A waveguide of width 3 with two bulges

x | 0 | 6 | 9 | 10 | 14 | 18 | 24
ceiling | 3 | 5 | 2 | 4 | 4 | 5 | 3
floor | 0 | 0 | 0 | 0 | 0 | 0 | 0

Two hard walls run straight between these heights, and level beyond them. Bound the eigenvalues λₙ of −∇² below the continuum.

Bounds are rounded outwards (lower ones down, upper ones up), and all levels with the potential V are rounded down. Gaps and percentages come from the printed numbers.

The continuum's edge is π²/9 = 1.096623. A cross-section of width w costs at least V = π²/w², so the lowest level of −f″ + Vf is a lower bound. Trial states f(x) times the local transverse ground state instead see W = V + (π²(a² + ab + b²)/3 + (a − b)²/4)/w², where a and b are the floor's and ceiling's slopes. So every level of −f″ + Wf is an upper bound (Born–Huang).

x | w | a, b | Ww²
0 to 6 | 3 to 5 | 0, 1/3 | 28π²/27 + 1/36 = 10.26
6 to 9 | 5 to 2 | 0, −1 | 4π²/3 + 1/4 = 13.41
9 to 10 | 2 to 4 | 0, 2 | 7π²/3 + 1 = 24.03
10 to 14 | 4 | 0, 0 | π² = 9.870
14 to 18 | 4 to 5 | 0, 1/4 | 49π²/48 + 1/64 = 10.09
18 to 24 | 5 to 3 | 0, −1/3 | 28π²/27 + 1/36 = 10.26

At the energy edge − κ², the solution that decays on the left starts with f′/f = κ. By Sturm, a level lies lower exactly if f has a node or ends with f′/f < −κ. In unit steps, integrate with each step's least V at κ = 0.77, and with its largest W at κ = 0.71. The integration carries unrounded values.

to x | w there | least V | f′/f | largest W | f′/f
1 | 10/3 | 0.888 | 0.660 | 1.140 | 0.733
2 | 11/3 | 0.734 | 0.542 | 0.924 | 0.621
3 | 4 | 0.617 | 0.428 | 0.763 | 0.493
4 | 13/3 | 0.526 | 0.315 | 0.641 | 0.364
5 | 14/3 | 0.453 | 0.200 | 0.547 | 0.232
6 | 5 | 0.395 | 0.072 | 0.471 | 0.085
7 | 4 | 0.395 | −0.038 | 0.838 | 0.289
8 | 3 | 0.617 | 0.073 | 1.490 | 0.807
9 | 2 | 1.097 | 0.538 | 3.352 | 1.620
10 | 4 | 0.617 | 0.426 | 6.007 | 2.319
11 | 4 | 0.617 | 0.379 | 0.617 | 0.710
12 | 4 | 0.617 | 0.358 | 0.617 | 0.431
13 | 4 | 0.617 | 0.347 | 0.617 | 0.319
14 | 4 | 0.617 | 0.342 | 0.617 | 0.260
15 | 17/4 | 0.546 | 0.287 | 0.631 | 0.237
16 | 9/2 | 0.487 | 0.210 | 0.559 | 0.164
17 | 19/4 | 0.437 | 0.117 | 0.498 | 0.057
18 | 5 | 0.395 | 0.004 | 0.447 | −0.091
19 | 14/3 | 0.395 | −0.109 | 0.471 | −0.240
20 | 13/3 | 0.453 | −0.181 | 0.547 | −0.378
21 | 4 | 0.526 | −0.193 | 0.641 | −0.526
22 | 11/3 | 0.617 | −0.104 | 0.763 | −0.726
23 | 10/3 | 0.734 | 0.122 | 0.924 | −1.240
24 | 3 | 0.888 | 0.419 | 1.140 | node

The first ends above −0.77 with no node, so no level is below 0.5037. The second has a node, so λ₁ ≤ 0.5926. These and finer steps give these levels, where with V only the first is a bound:

step | levels with V | with W
1 | 0.5183, 0.5827, 0.7087, 0.8489, 0.9493, 1.0749 | 0.5915, 0.7785, 0.8019, 1.0239
1/4 | 0.5379, 0.6310, 0.7356, 0.9116, 1.0018 | 0.5666, 0.7204, 0.7752, 0.9833, 1.09331
1/32 | 0.5441, 0.6457, 0.7432, 0.9268, 1.0201 | 0.5600, 0.7057, 0.7682, 0.9727, 1.0828

Cutting off a lead 1.5 widths down with a Robin wall of coefficient κ leaves a tail that costs at least its threshold minus κ². So λₙ is at least the smaller of that and the cut region's n-th level, which finite elements bound by Lehmann–Goerisch. The same functions, with tails that decay at the rate κ, give upper bounds. Binding is the edge minus the upper bound.

n | κ | lower | upper | binding/edge | gap/binding
1 | 0.7356 | 0.555374 | 0.555375 | 49.4% | 0.00018%
2 | 0.6394 | 0.687702 | 0.687704 | 37.3% | 0.00049%
3 | 0.5782 | 0.762157 | 0.762159 | 30.5% | 0.00060%
4 | 0.3676 | 0.961426 | 0.961436 | 12.3% | 0.0074%
5 | 0.177 | 1.06525 | 1.06527 | 2.86% | 0.064%

Neumann cuts at x = 0 and 24 leave level 6 at or above 1.177, so exactly five levels lie below the edge. Of the binding energies of the first five, in steps of 1/32, V gives 102%, 110%, 106%, 126% and 244%, and W gives 99%, 96%, 98%, 92% and 44%.